A stack of six layers of electrons

Fermions with the Coulomb interaction fill parallel planes, each with density 1/(πr_s²) and a neutralizing background in that plane, with no tunnelling. In Hartree units, we bound the ground-state energy per particle, ε, for d = 5, 10 and 20.

Layer | Height z | Charge | r_s | Flavours | Principal masses
1 | 0 | −1 | 6 | 4 | 2, 18
2 | d | −1 | 10 | 2 | 5
3 | 2d | −1 | 8 | 4 | 1, 2
4 | 3d | −1 | 15 | 2 | 1
5 | 4d | −1 | 10 | 2 | 2
6 | 5d | −1 | 15 | 1 | 1

Bounds on ε are rounded outwards (lower ones down, upper ones up). Gaps and the trial's gain come from the printed numbers.

A layer with ν flavours has kinetic energy at least t = 1/(ν m r_s²), and its Fermi sea has the exchange energy −8/(3π√ν r_s), with m the masses' geometric mean and exchange reduced by the ellipse. From above, each layer is independently a sea, a polarized sea or a crystal (a polarized determinant of Gaussians on a triangular lattice). Let x be its share of the particles.

Layer | Share x | t | Exchange | Best state | Kinetic | Potential
1 | 400/1041 | 0.00116 | −0.0657 | crystal | 0.0183 | −0.1688
2 | 144/1041 | 0.00100 | −0.0600 | crystal | 0.00656 | −0.1041
3 | 225/1041 | 0.00276 | −0.0527 | crystal | 0.0203 | −0.1218
4 | 64/1041 | 0.00222 | −0.0400 | crystal | 0.00890 | −0.0663
5 | 144/1041 | 0.00250 | −0.0600 | crystal | 0.0118 | −0.1013
6 | 64/1041 | 0.00444 | −0.0566 | crystal | 0.00890 | −0.0663
So Σxt = 0.00194 and ε ≤ −0.112.

From below (Onsager, Lieb–Narnhofer), smear each charge of layer i, and its background, over a ball of radius Rᵢ, and let zᵢⱼ be the layers' distances. By Newton's theorem that can only lower repulsion. The smeared energy is positive, once the self-energies 3x/(5R) are added. A sheet's potential is −2πn|z|, so unsmearing the backgrounds costs xᵢ⟨|zᵢⱼ + h − h′| − zᵢⱼ⟩/r_s,j² for each ordered pair of layers, h and h′ being heights in their balls. Within a layer that's 18xR/(35r_s²). For hollow shells 3/5 and 18/35 become 1/2 and 2/3.

d = 5 | 1 | 2 | 3 | 4 | 5 | 6
R | 6 | 6.2 | 6.9 | 7.5 | 8.3 | 9.6
R/r_s | 1.0 | 0.62 | 0.86 | 0.50 | 0.83 | 0.64
self-energy | 0.03842 | 0.01339 | 0.01879 | 0.00492 | 0.01000 | 0.00384
own background | 0.03294 | 0.00441 | 0.01198 | 0.00105 | 0.00590 | 0.00135
The overlap 1–2 (6 + 6.2 > 5) costs 0.00258, 2–3 (6.2 + 6.9 > 5) costs 0.00192, 5–6 (8.3 + 9.6 > 5) costs 0.00147, 3–4 (6.9 + 7.5 > 5) costs 0.00119 and 4–5 (7.5 + 8.3 > 5) costs 0.00103. The remaining overlaps 1–3, 2–4, 3–5, 3–6 and 4–6 together cost 0.00026. So ε ≥ 0.00194 − 0.08936 − 0.05763 − 0.00845, which certifies −0.154.

d = 10 | 1 | 2 | 3 | 4 | 5 | 6
R | 6.4 | 8.8 | 8 | 10.3 | 9.6 | 12
R/r_s | 1.1 | 0.88 | 1.0 | 0.69 | 0.96 | 0.80
self-energy | 0.03602 | 0.00943 | 0.01621 | 0.00358 | 0.00865 | 0.00307
own background | 0.03513 | 0.00626 | 0.01389 | 0.00145 | 0.00683 | 0.00169
The overlap 5–6 (9.6 + 12 > 10) costs 0.00049, 2–3 (8.8 + 8 > 10) costs 0.00035, 4–5 (10.3 + 9.6 > 10) costs 0.00031, 3–4 (8 + 10.3 > 10) costs 0.00030 and 1–2 (6.4 + 8.8 > 10) costs 0.00027. The remaining overlap 4–6 costs less than 0.00001. So ε ≥ 0.00194 − 0.07696 − 0.06525 − 0.00173, which certifies −0.142.

d = 20 | 1 | 2 | 3 | 4 | 5 | 6
R | 6.5 | 10.8 | 8.6 | 15.5 | 10.7 | 15.7
R/r_s | 1.1 | 1.1 | 1.1 | 1.0 | 1.1 | 1.0
self-energy | 0.03547 | 0.00768 | 0.01508 | 0.00238 | 0.00776 | 0.00235
own background | 0.03568 | 0.00768 | 0.01494 | 0.00218 | 0.00761 | 0.00221
The overlap 5–6 (10.7 + 15.7 > 20) costs 0.00001 and 4–5 (15.5 + 10.7 > 20) costs 0.00001. The remaining overlap 3–4 costs less than 0.00001. So ε ≥ 0.00194 − 0.07072 − 0.07030 − 0.00003, which certifies −0.140.

ε ≥ | d = 5 | d = 10 | d = 20
equal shells | −0.163 (R = 5.3) | −0.151 (R = 6.3) | −0.151 (R = 6.6)
unequal shells | −0.161 | −0.148 | −0.145
unequal balls | −0.154 | −0.142 | −0.140
best gap/0.114, the trial's gain over Σxt | 37% | 26% | 25%